Binary alloy on the hcp lattice, with V₁, V₁′, V₃, V₄ and V₄′

The infinite hcp lattice consists of the integer points (x, y, z) with x − y ≡ 0 mod 3 for even z and x − y ≡ 1 mod 3 for odd z, with metric R² = x² + xy + y² + 2z². Each site has an occupation n = 0 or 1, and H = Σ V nᵢnⱼ, counting each pair once, with couplings labelled by symmetry class. A solute atom has n = 1, and a host atom n = 0.

class | R² | example | pairs per site
1 | 3 | (0,0,0) to (1,1,0), Δz = 0 | 3
1′ | 3 | (0,0,0) to (1,0,1), Δz = ±1 | 3
3 | 8 | (0,0,0) to (0,0,2) | 1
4 | 9 | (0,0,0) to (2,1,1), Δz = ±1 | 6
4′ | 9 | (0,0,0) to (3,0,0), Δz = 0 | 3

Bound the least energy per site E₀ at each concentration θ from 0 to 1/2, for (V₁, V₁′, V₃, V₄, V₄′) = (6, 4, 3, −1, −3), (20, 19, 9, 3, −8), (8, 8, 1, 3, −2) and (5, 2, 1, 3, −3).

With spatial averages θ = ⟨n⟩ and P = ⟨nᵢnⱼ⟩, the energy per site is E = 3V₁P₁ + 3V₁′P₁′ + V₃P₃ + 6V₄P₄ + 3V₄′P₄′. An inequality that holds in every state of a small cluster can be averaged over all the cluster's symmetry images. That makes it a linear constraint on these moments in any configuration, periodic or not. Below, a, b, c, … are the values on a cluster's sites, in order, and brackets give the classes of their pairs. Coexisting domains of two structures attain the chord between their points (θ, E). Kanamori's method proves a chord to be E₀ by writing E minus the chord as a sum of nonnegative terms.

For (6, 4, 3, −1, −3), E = 18P₁ + 12P₁′ + 3P₃ − 6P₄ − 9P₄′. A search of periodic cells suggests these structures, with moments (θ, P₁, P₁′, P₃, P₄, P₄′):
I: the pure host; (0, 0, 0, 0, 0, 0); E = 0
II: solute atoms only where 2x − z ≡ 1 mod 6 (6-site cell, space group R32); (1/6, 0, 0, 0, 0, 1/6); E = −3/2
III: solute atoms only where x + y − z ≡ 0 mod 3 (6-site cell, space group C2/c); (1/3, 0, 1/9, 0, 1/9, 1/3); E = −7/3
IV: solute atoms only where 3x + z ≡ 0, 1, 4, 5 mod 9 (18-site cell, space group C2/c); (4/9, 1/9, 5/27, 0, 5/27, 4/9); E = −8/9
V: solute atoms only where 4x + 3z ≡ 0, 1, 3, 5, 8, 10 mod 12 (12-site cell, space group C2/m); (1/2, 1/6, 1/4, 0, 1/4, 1/2); E = 0

On the triangle a (0,0,0), b (0,3,0), c (1,0,1) [ac in class 1′; bc in 4; ab in 4′], the integer N = a−b+c has ⟨N⟩ = θ and ⟨N²⟩ = 3θ + 2P₁′ − 2P₄ − 2P₄′, so N(N−1) ≥ 0 gives L₁ = θ + P₁′ − P₄ − P₄′ ≥ 0.
Chord I–II is exact, as E + 9θ = 9L₁ + 18P₁ + 3P₁′ + 3P₃ + 3P₄ ≥ 0.
On the tetrahedron a (1,0,−1), b (0,0,0), c (0,3,0), d (1,0,1) [ab, bd in 1′; ad in 3; ac, cd in 4; bc in 4′], N = a+b−c+d has ⟨N⟩ = 2θ and ⟨N²⟩ = 4θ + 4P₁′ + 2P₃ − 4P₄ − 2P₄′, so N(N−1) ≥ 0 gives L₂ = θ + 2P₁′ + P₃ − 2P₄ − P₄′ ≥ 0.
On a (2,−1,0), b (0,0,0), c (3,0,0), d (1,1,0), e (1,0,1), f (2,1,1), g (0,2,1), add these lines, whose means follow the arrows:
  b − (a + d + e + f + g) → −4θ
  ab + ad + bd + ef + eg + fg → 6P₁
  ae + be + de + df + dg → 5P₁′
  2cg + ag + bf → 4P₄
  −2bc → −2P₄′
  af − bg → 0, in a further class 2, with R² = 6
Over 2⁷ states the least sum is −1, so L₃ = 1 − 4θ + 6P₁ + 5P₁′ + 4P₄ − 2P₄′ ≥ 0.
Chord II–III is exact, as E − (−5θ − 2/3) = (20/3)L₁ + L₂ + (2/3)L₃ + 14P₁ + 2P₃ ≥ 0.
On (0,0,0), (3,0,0) [in class 4′], L₄ = ⟨a(1−b)⟩ = θ − P₄′ ≥ 0.
On (0,0,0), (1,1,0), (−1,2,0) [all pairs in class 1], (a+b+c−1)(a+b+c−2) ≥ 0 gives L₅ = 1 − 3θ + 3P₁ ≥ 0.
On a (0,0,0), b (1,1,0), c (−1,2,0), d (0,3,0), e (1,0,1), f (−1,1,1), g (0,2,1), add:
  a − 2(b + c + e + f + g) → −9θ
  ab + ac + bc + ef + eg + fg → 6P₁
  3dg + ae + af + be + bg + cf + cg → 9P₁′
  −3ad → −3P₄′
  bf + ce − 2ag → 0, in class 2
Over 2⁷ states the least sum is −3, so L₆ = 1 − 3θ + 2P₁ + 3P₁′ − P₄′ ≥ 0.
Chord III–IV is exact, as E − (13θ − 20/3) = 6L₁ + L₄ + (14/3)L₅ + 2L₆ + 3P₃ ≥ 0.
On a (1,0,−1), b (1,1,0), c (2,2,0), d (0,3,0), e (1,0,1) [bc, bd, cd in 1; ab, be in 1′; ae in 3; ac, ad, ce, de in 4], N = a+b+c+d+e has ⟨N⟩ = 5θ and ⟨N²⟩ = 5θ + 6P₁ + 4P₁′ + 2P₃ + 8P₄, so (N−2)(N−3) ≥ 0 gives L₇ = 3 − 10θ + 3P₁ + 2P₁′ + P₃ + 4P₄ ≥ 0.
Chord IV–V is exact, as E − (16θ − 8) = 8L₁ + L₂ + 5L₅ + L₇ + P₃ ≥ 0.

The formation energies E − 18θ are −9/2 (II), −25/3 (III), −80/9 (IV) and −9 (V). A linear program at fixed θ also bounds E₀, starting from the range that the one-site moment leaves each term alone (Fréchet's inequalities). The table gives its bound at the θ of II, III, IV and V as larger clusters are admitted, and the worst gap there, relative to the 9/2 by which V beats a random arrangement with the same θ, which has E = 9/2.

θ | 1/6 | 1/3 | 4/9 | 1/2 | gap
each term alone (Fréchet) | −5/2 | −5 | −20/3 | −15/2 | 167%
plus L on ≤ 3 sites | −3/2 | −3 | −2 | −3/2 | 33%
plus L on ≤ 4 sites | −3/2 | −3 | −2 | −3/2 | 33%
plus L on ≤ 5 sites | −3/2 | −8/3 | −8/9 | 0 | 7.4%
plus L on ≤ 7 sites | −3/2 | −7/3 | −8/9 | 0 | 0

For (20, 19, 9, 3, −8), E = 60P₁ + 57P₁′ + 9P₃ + 18P₄ − 24P₄′. The candidates are:
I: θ = 0, E = 0
II: θ = 1/6, E = −4
III: θ = 1/3, E = 1/3
IV: θ = 4/9, E = 89/9
VI: solute atoms only where 2x − z ≡ 0, 1, 3 mod 6 (6-site cell, space group C2); (1/2, 1/6, 2/9, 1/6, 2/9, 1/2); E = 97/6

Chord I–II is exact, as E + 24θ = 24L₄ + 60P₁ + 57P₁′ + 9P₃ + 18P₄ ≥ 0.
On the sites of L₆, add:
  2a − (b + c + d + e + f + g) → −4θ
  bc + bd + cd + ef + eg + fg → 6P₁
  3dg + be + bg + cf + cg → 7P₁′
  de + df → 2P₄
  −2ad → −2P₄′
  bf + ce − 2ag → 0, in class 2
Over 2⁷ states the least sum is −1, so L₈ = 1 − 4θ + 6P₁ + 7P₁′ + 2P₄ − 2P₄′ ≥ 0.
Chord II–III is exact, as E − (26θ − 25/3) = (22/3)L₂ + 8L₃ + (1/3)L₈ + 10P₁ + (5/3)P₃ ≥ 0.
On the sites of L₃, add:
  −2(a + d + e + f + g) → −10θ
  ab + ad + bd + ef + eg + fg → 6P₁
  ae + be + de + df + dg → 5P₁′
  2cg + ag + bf → 4P₄
  −2bc → −2P₄′
  af − bg → 0, in class 2
Over 2⁷ states the least sum is −3, so L₉ = 3 − 10θ + 6P₁ + 5P₁′ + 4P₄ − 2P₄′ ≥ 0.
Chord III–IV is exact, as E − (86θ − 85/3) = (7/2)L₄ + (10/3)L₅ + (23/2)L₆ + (9/2)L₉ + 9P₃ ≥ 0.
On the triangular bipyramid a (1,0,−1), b (2,−1,0), c (0,0,0), d (1,1,0), e (1,0,1) [bc, bd, cd in 1; ab, ac, ad, be, ce, de in 1′; ae in 3], N = a+b+c+d+e has ⟨N⟩ = 5θ and ⟨N²⟩ = 5θ + 6P₁ + 12P₁′ + 2P₃, so (N−2)(N−3) ≥ 0 gives L₁₀ = 3 − 10θ + 3P₁ + 6P₁′ + P₃ ≥ 0.
Chord IV–VI is exact, as E − (113θ − 121/3) = 17L₁ + (19/3)L₅ + 7L₆ + (35/4)L₇ + (1/4)L₁₀ ≥ 0.
The formation energies E − 120θ are −24 (II), −119/3 (III), −391/9 (IV) and −263/6 (VI). At θ = 1/2 the linear program's bound, with Fréchet's inequalities always kept, drops from 97/6 to 13 without L₅, 125/8 without L₇ and 145/9 without L₁₀. No other single L matters there.

For (8, 8, 1, 3, −2), E = 24P₁ + 24P₁′ + P₃ + 18P₄ − 6P₄′. The candidates are:
I: θ = 0, E = 0
II: θ = 1/6, E = −1
VII: solute atoms only at (0,0,0), (0,2,1), with periods (0,0,2), (2,2,0), (−2,4,0) (8-site cell, D0₁₉ order); (1/4, 0, 0, 1/4, 0, 0); E = 1/4
VIII: solute atoms only where 2x − z ≡ 0, 2 mod 6 (6-site cell, space group R32); (1/3, 1/6, 0, 1/6, 0, 1/3); E = 13/6
IX: solute atoms only where z ≡ 1 mod 2 (2-site cell, space group P-6m2); (1/2, 1/2, 0, 1/2, 0, 1/2); E = 19/2

Chord I–II is exact, as E + 6θ = 6L₄ + 24P₁ + 24P₁′ + P₃ + 18P₄ ≥ 0.
On a (0,0,0), b (1,1,0), c (−1,2,0), d (0,−1,1), e (1,0,1), f (−1,1,1), g (0,2,1), k (0,0,2), l (1,1,2), m (−1,2,2), add:
  2g − (a + b + c + k + l + m) − 2(d + e + f) → −10θ
  2(de + df + ef) + ab + ac + bc + kl + km + lm → 12P₁
  3(ad + dk) + ae + af + be + cf + ek + el + fk + fm → 14P₁′
  2ak → 2P₃
  bd + cd + dl + dm → 4P₄
  −2dg → −2P₄′
  bf + ce + em + fl − 2(ag + gk) → 0, in class 2
Over 2¹⁰ states the least sum is −2, so L₁₁ = 1 − 5θ + 6P₁ + 7P₁′ + P₃ + 2P₄ − P₄′ ≥ 0.
Chord II–VII is exact, as E − (15θ − 7/2) = (5/2)L₃ + L₁₁ + 3P₁ + (9/2)P₁′ + 6P₄ ≥ 0.
On the rhombus a (0,0,0), b (1,1,0), c (0,−1,1), d (1,0,1) [ab, cd in 1; ac, ad, bd in 1′; bc in 4], N = a+b+c+d has ⟨N⟩ = 4θ and ⟨N²⟩ = 4θ + 4P₁ + 6P₁′ + 2P₄, so (N−1)(N−2) ≥ 0 gives L₁₂ = 1 − 4θ + 2P₁ + 3P₁′ + P₄ ≥ 0.
On the sites of L₇, N = a+b+c+d+e has ⟨N⟩ = 5θ and ⟨N²⟩ = 5θ + 6P₁ + 4P₁′ + 2P₃ + 8P₄, so (N−1)(N−2) ≥ 0 gives L₁₃ = 1 − 5θ + 3P₁ + 2P₁′ + P₃ + 4P₄ ≥ 0.
Chord VII–VIII is exact, as E − (23θ − 11/2) = 3L₃ + (3/2)L₁₂ + L₁₃ + (5/2)P₁′ + (1/2)P₄ ≥ 0.
On the tetrahedron a (1,0,−1), b (2,2,0), c (0,3,0), d (1,0,1) [bc in 1; ad in 3; ab, ac, bd, cd in 4], N = a+b+c+d has ⟨N⟩ = 4θ and ⟨N²⟩ = 4θ + 2P₁ + 2P₃ + 8P₄, so (N−1)(N−2) ≥ 0 gives L₁₄ = 1 − 4θ + P₁ + P₃ + 4P₄ ≥ 0.
Chord VIII–IX is exact, as E − (44θ − 25/2) = (3/4)L₆ + (21/8)L₉ + (23/8)L₁₂ + L₁₄ + (5/8)P₄ ≥ 0.
The formation energies E − 61θ are −67/6 (II), −15 (VII), −109/6 (VIII) and −21 (IX). At θ = 1/2 the linear program's bound drops from 19/2 to 28/3 without L₉. No other single L matters there.

For (5, 2, 1, 3, −3), E = 15P₁ + 6P₁′ + P₃ + 18P₄ − 9P₄′. The candidates are:
I: θ = 0, E = 0
II: θ = 1/6, E = −3/2
X: solute atoms only where 4x + 3z ≡ 0, 2, 4 mod 12 (12-site cell, space group P-62m); (1/4, 1/12, 0, 0, 0, 1/4); E = −1
III: θ = 1/3, E = −1/3
IV: θ = 4/9, E = 19/9
IX: θ = 1/2, E = 7/2

Chord I–II is exact, as E + 9θ = 9L₄ + 15P₁ + 6P₁′ + P₃ + 18P₄ ≥ 0.
On the sites of L₁, (b+c−a)(b+c−a−1) ≥ 0 gives L₁₅ = θ − P₁′ + P₄ − P₄′ ≥ 0.
On a (0,0,0), b (1,1,0), c (−1,2,0), d (0,3,0), e (1,0,1), f (−1,1,1), g (2,1,1), k (0,2,1), add:
  −2(b + c + e + k) → −8θ
  2(ab + ac + bc + ef + ek + fk) → 12P₁
  2(be + bg + bk + ck + dk) − 2af → 8P₁′
  3(ag + df) + 2(cg + de) → 10P₄
  −2(ad + fg) → −4P₄′
  2ce − 2dg → 0, in class 2
Over 2⁸ states the least sum is −2, so L₁₆ = 1 − 4θ + 6P₁ + 4P₁′ + 5P₄ − 2P₄′ ≥ 0.
Chord II–X is exact, as E − (6θ − 5/2) = 4L₁₅ + (5/2)L₁₆ + P₃ + (3/2)P₄ ≥ 0.
Chord X–III is exact, as E − (8θ − 3) = L₃ + L₁₃ + 5L₁₅ + L₁₆ ≥ 0.
On the sites of L₁₆, add:
  a + f − (d + g) − 2(b + c + e + k) → −8θ
  ac + bc + bd + ef + ek + gk → 6P₁
  be + bg + bk + ck + dk − (ae + cf) − 2af → P₁′
  2(ag + cg + de + df) → 8P₄
  −2(ad + fg) → −4P₄′
  ce − dg → 0, in class 2
Over 2⁸ states the least sum is −3, so L₁₇ = 3 − 8θ + 6P₁ + P₁′ + 8P₄ − 4P₄′ ≥ 0.
On the sites of L₁₁, add:
  2g − 2(b + c + l + m) − 3(a + k) − 4(d + e + f) → −24θ
  2(de + df + ef) + ab + ac + bc + kl + km + lm → 12P₁
  4(ad + dk) + 2(ae + af + ek + fk) + be + cf + el + fm → 20P₁′
  4ak + bl + cm → 6P₃
  bd + cd + dl + dm → 4P₄
  −2dg → −2P₄′
  bf + ce + em + fl − 2(ag + gk) → 0, in class 2
Over 2¹⁰ states the least sum is −6, so L₁₈ = 3 − 12θ + 6P₁ + 10P₁′ + 3P₃ + 2P₄ − P₄′ ≥ 0.
Chord III–IV is not proved: E − (22θ − 54/7) = (6/7)L₆ + (3/7)L₁₄ + 2L₁₇ + (1/7)L₁₈ + (1/7)P₃ ≥ 0 falls 1/21 short, at moments (3/7, 1/7, 1/7, 0, 1/7, 3/7) for which no structure was found.
Chord IV–IX is exact, as E − (25θ − 9) = (9/7)L₆ + L₇ + (10/7)L₁₅ + (11/7)L₁₇ ≥ 0.
The formation energies E − 31θ are −20/3 (II), −35/4 (X), −32/3 (III), −35/3 (IV) and −12 (IX). At θ = 1/2 the linear program's bound drops from 7/2 to 38/11 without L₇ and 27/8 without L₁₇. No other single L matters there.

The searches whose results were kept took 1 s.